Band bottom of a hexagonal array of antidots with space group P31c

A particle in the infinite continuum has H = −∇²/(4π²) + V. The cell is spanned by two unit vectors 120° apart and a perpendicular one of length 1.6. With centres in fractional coordinates, V = 6 in balls of radius 0.07 centred at (0, 1/4, 0.2), (0, 1/4, 0.7), (1/4, 0, 0.2), (1/4, 0, 0.7), (3/4, 3/4, 0.2) and (3/4, 3/4, 0.7); V = 6 in balls of radius 0.15 centred at (1/3, 2/3, 1/2) and (2/3, 1/3, 0); and V = 0 elsewhere. Bound its least energy E₀.

Bounds are rounded outwards (lower ones down, upper ones up), and each term in a sum's upper bound is rounded up. Percentage widths come from the printed numbers.

The balls fill f = 6×(4π/3)×0.07³/(1.6×√3/2) ≈ 0.0062213 and 2×(4π/3)×0.15³/(1.6×√3/2) ≈ 0.0204052 of the cell. So ⟨V⟩ ≈ 0.159759, its variance is σ² ≈ 0.93303, and 0 ≤ E₀ ≤ 0.1598. Wave vectors are listed in the reciprocal basis, so exp(2πi G·r) is periodic for integers G = (h, j, l), and |G|² = (4/3)[h² + hj + j² + (75/256)l²]. The ground state is periodic, and every wave but the constant has kinetic energy t = |G|² ≥ 0.390625. Temple's bound is ⟨V⟩ − σ²/(0.390625 − ⟨V⟩) ≥ −3.89, no better than min V. Capping all those t at 0.390625 lowers H to 0.390625 + V minus 0.390625 times the projector on the constant. So E is a lower bound if 0.390625 + V − E is positive, with harmonic mean at least 0.390625. At E = 0.0097 that mean is 1/(0.0062213/6.380925 + 0.0204052/6.380925 + 0.9733735/0.380925) ≈ 0.39071.

The Fourier coefficients are V(G) = Σ V f F S, where F = 3(sin x − x cos x)/x³ at x = 2π|G| × radius, and S is the mean of exp(−2πi G·r) over the centres. Let w sum |V(G)|² over a set of equivalent G, so that by Parseval the w total σ². Among the first shells, it vanishes for (0, 0, 1), (0, 0, 3), (2, −1, 1) and (1, 1, 1). Off the constant, H ≥ t, so by the Schur complement any E below 0.390625 with Σ w/(t − E) ≤ ⟨V⟩ − E is a lower bound. Try E = −0.0814, with F and w calculated from unrounded values:

G | count | t | x | F | S | w | w/(t + 0.0814) ≤
(1, 0, 0) | 6 | 4/3 | 0.51, 1.09 | 0.974, 0.886 | 0.333, −0.5 | 0.01066 | 0.00754
(0, 0, 2) | 2 | 1.5625 | 0.55, 1.18 | 0.970, 0.868 | −0.809 − 0.588i, 1 | 0.01275 | 0.00776
(1, 0, 1) | 12 | 331/192 | 0.58, 1.24 | 0.967, 0.855 | 0, 0.866i | 0.09862 | 0.05463
(1, 0, 2) | 12 | 139/48 | 0.75, 1.60 | 0.945, 0.765 | −0.270 − 0.196i, −0.5 | 0.0387 | 0.01300
(1, 1, 0) | 6 | 4 | 0.88, 1.88 | 0.925, 0.687 | −0.333 − 0.667i, 1 | 0.0348 | 0.00853

The remaining 0.7375, or 79% of σ², has t ≥ 931/192 and adds at most 0.14959. The total, 0.24105, is under ⟨V⟩ − E ≥ 0.24115, so E₀ ≥ −0.0814, which is worse than 0.0097, and even than min V.

Now keep all waves below t = Λ, and write [g] for a function's matrix in them. Schur's bound subtracts ([V²] − [V]²)/(Λ − E) from [V]. Capping the kinetic energy at Λ replaces [V] by [1/(Λ + V − E)]⁻¹ − Λ + E, since a positive g is at least [1/g]⁻¹. Either way, E is a lower bound if t plus that matrix has no eigenvalue below E.

waves | Λ | Ritz (upper) | Schur | capped | width/(⟨V⟩ − E₀) | time
1 | 0.391 | 0.16 | −0.70 | 0.00 | 218% | 4 ms
23 | 2.90 | 0.115 | −0.140 | 0.049 | 90% | 7 ms
43 | 4.39 | 0.106 | −0.009 | 0.059 | 64% | 10 ms
135 | 8.85 | 0.093 | 0.062 | 0.073 | 27% | 50 ms
391 | 52/3 | 0.0880 | 0.0775 | 0.0796 | 11% | 0.6 s
989 | 31.1 | 0.0862 | 0.0822 | 0.0825 | 5.0% | 9.1 s

So 0.0825 ≤ E₀ ≤ 0.0862. The table's percentages take ⟨V⟩ − E₀ as 0.073559. From 135 waves on, the width falls about as Λ^−1.3. The Ritz state has kinetic energy 0.036, and 0.40% and 0.44% of its weight in the two sets of balls, which fill 0.62% and 2.0%.

Second-order perturbation theory has Σw/t ≈ 0.00800 + 0.00816 + 0.05721 + 0.01336 + 0.00870, plus at most 0.15210. Its energy, in [−0.0878, 0.0644], is provably too low.

At other strengths:

V scaled by | ⟨V⟩ | capped, one wave | E₀ from 391 waves
−1 | −0.1598 | −5.6205 | [−1.39, −1.21]
0.25 | 0.0399 | 0.0082 | [0.03160, 0.03251]
1 | 0.1598 | 0.0097 | [0.0796, 0.0880]
4 | 0.6390 | 0.0102 | [0.133, 0.175]